Boundary terms in a cluster bound for the Hubbard model with exchange on the honeycomb lattice at n = 5/6

Spin-½ electrons move on an infinite two-dimensional lattice with sites A and B in each cell. Each cell's bonds, with the far end's cell offset in brackets, are A–B, B–A(1,0), B–A(0,1). Each site has three bonds.

  H = Σ_bonds [−t T_ij + J S_i·S_j] + Σ_sites U d_i,

with T_ij = Σ_σ (c†_iσ c_jσ + h.c.), n_i = n_i↑ + n_i↓, d_i = n_i↑ n_i↓ and S_i the spin at i. Here t = 1, J = 2 and U = 4. There are n = 5/6 electrons per site, or 5/3 per cell, and e is the ground-state energy per site.

Take the cluster A01 B01 B10 A11, with sites numbered 1 to 4 in that order. Sites are named by position, so B10 is site B of cell (1,0). Which equalities between the means of equivalent operators raise its lower bound on e most, starting from equal weights?

Bounds are rounded outwards (lower ones down, upper ones up). Gaps and percentages come from the printed numbers.

Averaging a ground state over the lattice's symmetries keeps its energy and gives equivalent terms equal means. All sites are equivalent. So if a cluster operator h has the same total coefficient, for each type of term, as one cell of H − μ Σ n_i, then 2e − (5/3)μ = ⟨h⟩, which is at least the lowest level λ of h over all sectors of particle number and Sᶻ. Each bound has its own best μ, and a cluster's means refer to a mixture of the lowest states of h with the right density. The cluster has the bonds 12 24 34. Equal weights give
  h = −(T_12 + T_24 + T_34) + 2(d_1 + d_2 + d_3 + d_4) + 2(S_1·S_2 + S_2·S_4 + S_3·S_4) − μ[0.5(n_1 + n_2 + n_3 + n_4)],
and e ≥ −2.3407 at μ ≈ −1.54. The largest sector has 36 states. Some of the means that should agree are (uncertified)
  d_1 0.056, d_2 0.083;
  T_12 1.204, T_24 0.798;
  S_1·S_2 −0.409, S_2·S_4 −0.197;
  n_1 0.759, n_2 0.908.

Upper bounds come from trial states. Uncorrelated sites, filled at random so as to minimize just the on-site terms, have energy 0. A Hartree–Fock state in a tripled cell (local spins up to 0.37, hardly any net spin, densities that differ by up to 0.30 on equivalent sites) gives e ≤ −1.1441. Separate strips holding 11/12 of the bonds, in matrix-product states of bond dimension 120, give e ≤ −1.3597. A gap is the distance from a lower bound to −1.3597, relative to the energy 1.3597 gained over the uncorrelated sites.

If operators F and G are equivalent in the lattice, a multiple of F − G may be added to h, and the best one forces ⟨F⟩ = ⟨G⟩. Below, operators are averaged over the permutations generated by (1 3)(2 4). We write X_ij = Σ_σ (c†_iσ c_jσ + h.c.) n_i,−σ, Y_ij = Σ_σ (c†_iσ c_jσ + h.c.)(n_i,−σ − n_j,−σ)² and R_kij = c†_k↑ c†_k↓ (c_i↓ c_j↑ + c_j↓ c_i↑) + h.c. For the five types of operator whose means disagree most, among simple ones on up to three orbitals, imposing just the most violated relation gives
  n_2 T_34 − n_1 T_24, with mean 0.611: e ≥ −2.2654;
  Y_12 − Y_24, with mean 0.446: e ≥ −2.3020;
  T_12 − T_24, with mean 0.406: e ≥ −2.3014;
  n_1 S_2·S_4 − n_2 S_3·S_4, with mean 0.271: e ≥ −2.2544;
  X_21 − X_24, with mean 0.224: e ≥ −2.3069.
Each step below makes such trials and keeps the best, reoptimizing all coefficients. An arrow is a translation, and ~ another symmetry.
step | F | G | their sites | ⟨F⟩, ⟨G⟩ before | both after | lower bound | its rise as a share of the starting gap
1 | n_1 S_2·S_4 | n_2 S_3·S_4 | A01 B01 A11 ~ B01 B10 A11 | −0.104, −0.375 | −0.202 | −2.2544 | 8.8%
2 | n_2 n_4 | n_1 n_2 | B01 A11 ~ A01 B01 | 0.659, 0.574 | 0.580 | −2.2451 | 0.9%
3 | d_2 T_34 | d_1 T_24 | B01 B10 A11 ~ A01 B01 A11 | 0.061, 0.024 | 0.043 | −2.2281 | 1.7%
4 | T_12 | T_24 | A01 B01 ~ B01 A11 | 1.100, 1.029 | 1.072 | −2.2261 | 0.2%
5 | n_1 d_2 | n_2 d_1 | A01 B01 ~ B01 A01 | 0.021, 0.012 | 0.019 | −2.2181 | 0.8%
6 | Y_24 | Y_12 | B01 A11 ~ A01 B01 | 0.759, 0.732 | 0.747 | −2.2154 | 0.3%
7 | d_2 | d_1 | B01 ~ A01 | 0.067, 0.059 | 0.064 | −2.2112 | 0.4%
8 | X_12 | X_21 | A01 B01 ~ B01 A01 | 0.414, 0.398 | 0.403 | −2.2088 | 0.2%
9 | R_234 | R_124 | B01 B10 A11 ~ A01 B01 A11 | 0.101, 0.070 | 0.090 | −2.2049 | 0.4%

At step 3 the largest mismatch, 0.070 between T_12 and T_24, would have gained 0.0017, against 0.0170 for the one kept. Steps 1, 2, 3, 5, 6, 8 and 9 bring in operators that h did not contain. Rounded to three decimals, the final certificate, at μ = −0.928, adds to h
  0.5(n_1 S_2·S_4 − n_2 S_3·S_4) + 0.018(n_2 n_4 − n_1 n_2) − 0.33(d_2 T_34 − d_1 T_24) + 0.925(T_12 − T_24) − 0.58(n_1 d_2 − n_2 d_1) + 0.315(Y_24 − Y_12) + 5.423(d_2 − d_1) + 0.896(X_12 − X_21) + 0.486(R_234 − R_124).
With 0, 1, 2, … electrons the lowest levels are about 0.00, −1.60, −2.863, −2.863, −2.863, −1.77, −1.33, 5.14, 11.71. The proved minimum gives e ≥ [−2.8630 − 0.928 × 5/3]/2 ≥ −2.2049.

Optimizing the weights of H's terms imposes 4 relations and gives −2.2266. Whole families, with P_ij = c†_i↑ c†_i↓ c_j↓ c_j↑ + h.c. and S_ij = ½ c†_i σ c_j + h.c. (σ being the Pauli matrices), add to that:
family | more relations | lower bound | share of that gap closed
+ X_ij | 3 | −2.2089 | 2.0%
+ n_i d_j | 3 | −2.2106 | 1.8%
+ S_k·S_ij | 1 | −2.2167 | 1.1%
+ d_k S_i·S_j | 1 | −2.2219 | 0.5%
+ P_ij | 1 | −2.2239 | 0.3%
+ n_k S_i·S_j | 1 | −2.2240 | 0.3%
+ Y_ij | 1 | −2.2247 | 0.2%
+ d_k T_ij | 1 | −2.2256 | 0.1%
+ the families on up to two orbitals together | 10 | −2.2039 | 2.6%
+ the families on up to three orbitals together | 16 | −2.2039 | 2.6%
The single families' largest mismatches at the optimized weights are X_12 0.445 against X_21 0.357; n_1 d_2 0.023 against n_2 d_1 0.008; S_1·S_24 −0.130 against S_2·S_34 −0.155; d_1 S_2·S_4 −0.002 against d_2 S_3·S_4 −0.006; P_24 0.087 against P_12 0.079; n_1 S_2·S_4 −0.191 against n_2 S_3·S_4 −0.201; Y_24 0.777 against Y_12 0.751; d_2 T_34 0.043 against d_1 T_24 0.038.
The families n_i n_j, d_i d_j, R_kij and n_k T_ij, with four relations in all, gain next to nothing alone and have no row. The last row took <0.1 s from a warm start, and the nine chosen relations reach 99.3% of its gain over their starting point.

The gap 0.8442 of the best bound splits among the terms of H by the difference of their uncertified means:
term | coefficient per site | mean in the bound | in the best trial state | part of the gap
d_i | 4 | 0.0644 | 0.0462 | −0.073
T_ij | −1.5 | 1.0782 | 0.6429 | 0.653
S_i·S_j | 3 | −0.2814 | −0.1935 | 0.264

Result: −2.2039 ≤ e ≤ −1.3597, a gap of 62%. The lower bound comes from adding the families on up to two orbitals together, by a separate certificate that is not shown. The best mean-field energy found, −1.1441, is too high by 0.2156 to 1.0598.